Charge transfer with four strictly correlated electrons on 7 sites of a diamond lattice

A finite lattice model has four electrons, at most two per site. With coordinates in units of 1/√3, the sites are A (3,3,0), B (2,2,1), C (3,1,2), D (2,0,3), E (0,2,3), F (4,2,3), G (1,1,4). The softened Coulomb pair energy 200/√(r² + 2) is rounded to w = 115, 93, 84, 74, 69, 63 at squared distances r² = 1, 8/3, 11/3, 16/3, 19/3, 8. A pair on one site has w = 141. For 0 ≤ x ≤ 0.8 the mean occupations are ρ = A 1.8 − x, B 0.7, C 0.8 − x, D x, E 0.3, F 0.4, G x. A plan is a mixture of configurations (lists of occupied sites) with these means, and V(x) is the least mean repulsion of any plan.

The pair energies are
    A   B   C   D   E   F   G
A 141 115  93  69  69  84  63
B     141 115  93  93  93  84
C         141 115  84 115  93
D             141  93  93 115
E                 141  74 115
F                     141  84
G                         141

Lower bounds. For a potential u on the sites, let c be the least of repulsion minus summed u over the 161 configurations. Averaging over a plan gives V(x) ≥ c + Σ u_i ρ_i(x), a line of slope u_D + u_G − u_A − u_C. Each u below is optimal at the stated x, and a configuration that attains c is in brackets.
1. At x = 0, u = (117, 126, 100, 30, 3, 60, 0) has c = 672 − 460 = 212 (AABC) and Σuρ = 403.7 − 187x, so V ≥ 615.7 − 187x.
2. At x = 0.8, u = (28, 47, 28, 16, 13, 0, 23) has c = 510 − 85 = 425 (AADE) and Σuρ = 109.6 − 17x, so V ≥ 534.6 − 17x.
3. Lines 1 and 2 cross at x ≈ 0.48, where u = (78, 95, 63, 24, 3, 23, 0) has c = 602 − 275 = 327 (AABD) and Σuρ = 267.4 − 117x, so V ≥ 594.4 − 117x.
4. Lines 1 and 3 cross at x ≈ 0.30, where u = (101, 118, 86, 24, 3, 46, 0) has c = 602 − 344 = 258 (AABD) and Σuρ = 352.5 − 163x, so V ≥ 610.5 − 163x.
5. Lines 2 and 3 cross at x ≈ 0.60, where u = (46, 65, 58, 34, 0, 18, 10) has c = 510 − 126 = 384 (AADE) and Σuρ = 181.9 − 60x, so V ≥ 565.9 − 60x.
6. Lines 1 and 4 cross at x ≈ 0.22, where u = (107, 124, 98, 30, 3, 52, 0) has c = 602 − 368 = 234 (AABD) and Σuρ = 379.5 − 175x, so V ≥ 613.5 − 175x.
7. Lines 2 and 5 cross at x ≈ 0.73, where u = (28, 47, 40, 16, 1, 0, 11) has c = 510 − 73 = 437 (AADE) and Σuρ = 115.6 − 41x, so V ≥ 552.6 − 41x.
8. Lines 1 and 6 cross at x ≈ 0.18, where u = (115, 124, 98, 30, 3, 60, 0) has c = 602 − 384 = 218 (AABD) and Σuρ = 397.1 − 183x, so V ≥ 615.1 − 183x.

Upper bounds. At both ends, and wherever the highest line changes, a plan attains it:
x = 0: 0.3 AABC + 0.3 AACE + 0.2 AABF + 0.2 ABCF costs 0.3·672 + 0.3·549 + 0.2·632 + 0.2·615 = 615.7.
Lines 1 and 8, x = 0.6/4 = 0.15: 0.3 AACE + 0.2 ABCF + 0.15 AABD + 0.15 AACG + 0.15 ABBF + 0.05 AABF costs 0.3·549 + 0.2·615 + 0.15·602 + 0.15·546 + 0.15·641 + 0.05·632 = 587.65.
Lines 8 and 6, x = 1.6/8 = 0.2: 0.3 AACE + 0.2 AACG + 0.2 ABBF + 0.1 AABD + 0.1 ABCF + 0.1 ABDF costs 0.3·549 + 0.2·546 + 0.2·641 + 0.1·602 + 0.1·615 + 0.1·547 = 578.5.
Lines 6 and 4, x = 3/12 = 0.25: 0.3 AACE + 0.2 AACG + 0.2 ABBF + 0.2 ABDF + 0.05 AABD + 0.05 ABCG costs 0.3·549 + 0.2·546 + 0.2·641 + 0.2·547 + 0.05·602 + 0.05·563 = 569.75.
Lines 4 and 3, x = 16.1/46 = 0.35: 0.3 AACE + 0.2 ABDF + 0.2 ABFG + 0.15 AABD + 0.15 ABCG costs 0.3·549 + 0.2·547 + 0.2·523 + 0.15·602 + 0.15·563 = 553.45.
Lines 3 and 5, x = 28.5/57 = 0.5: 0.3 AADE + 0.3 ABCG + 0.2 ABDF + 0.2 ABFG costs 0.3·510 + 0.3·563 + 0.2·547 + 0.2·523 = 535.9.
Lines 5 and 7, x = 13.3/19 = 0.7: 0.4 ABDG + 0.2 ABFG + 0.2 ADEF + 0.1 AADE + 0.1 ABCG costs 0.4·539 + 0.2·523 + 0.2·482 + 0.1·510 + 0.1·563 = 523.9.
Lines 7 and 2, x = 18/24 = 0.75: 0.5 ABDG + 0.2 ABFG + 0.2 ADEF + 0.05 AADE + 0.05 ACEG costs 0.5·539 + 0.2·523 + 0.2·482 + 0.05·510 + 0.05·517 = 521.85.
x = 0.8: 0.6 ABDG + 0.2 ADEF + 0.1 ABFG + 0.1 AEFG costs 0.6·539 + 0.2·482 + 0.1·523 + 0.1·489 = 521.
Mixing neighbouring plans attains it in between, so V is exact throughout. Its greatest sag below its end-to-end chord is 20.82, and relative to that the largest gap was 58% with 2 lines, 27% with 3 or 4, 2.5% with 5 or 6 and 0.64% with 7.

At a kink two potentials are optimal, so their difference stops a combination of counts n from fluctuating:
x | slope | in every optimal plan
0.15 | −187 → −183 | n(ABC) = 3
0.2 | −183 → −175 | n(AF) = 2
0.25 | −175 → −163 | n(EG) − n(C) = 0
0.35 | −163 → −117 | n(DEG) = 1
0.5 | −117 → −60 | 15n(DG) + 2n(E) − 25n(B) − 27n(A) = −37, and also n(AB) = 2
0.7 | −60 → −41 | n(EG) = 1
0.75 | −41 → −17 | n(EG) − n(C) = 1
For any bias b between −117 and −60, V(x) − bx is least at x = 0.5.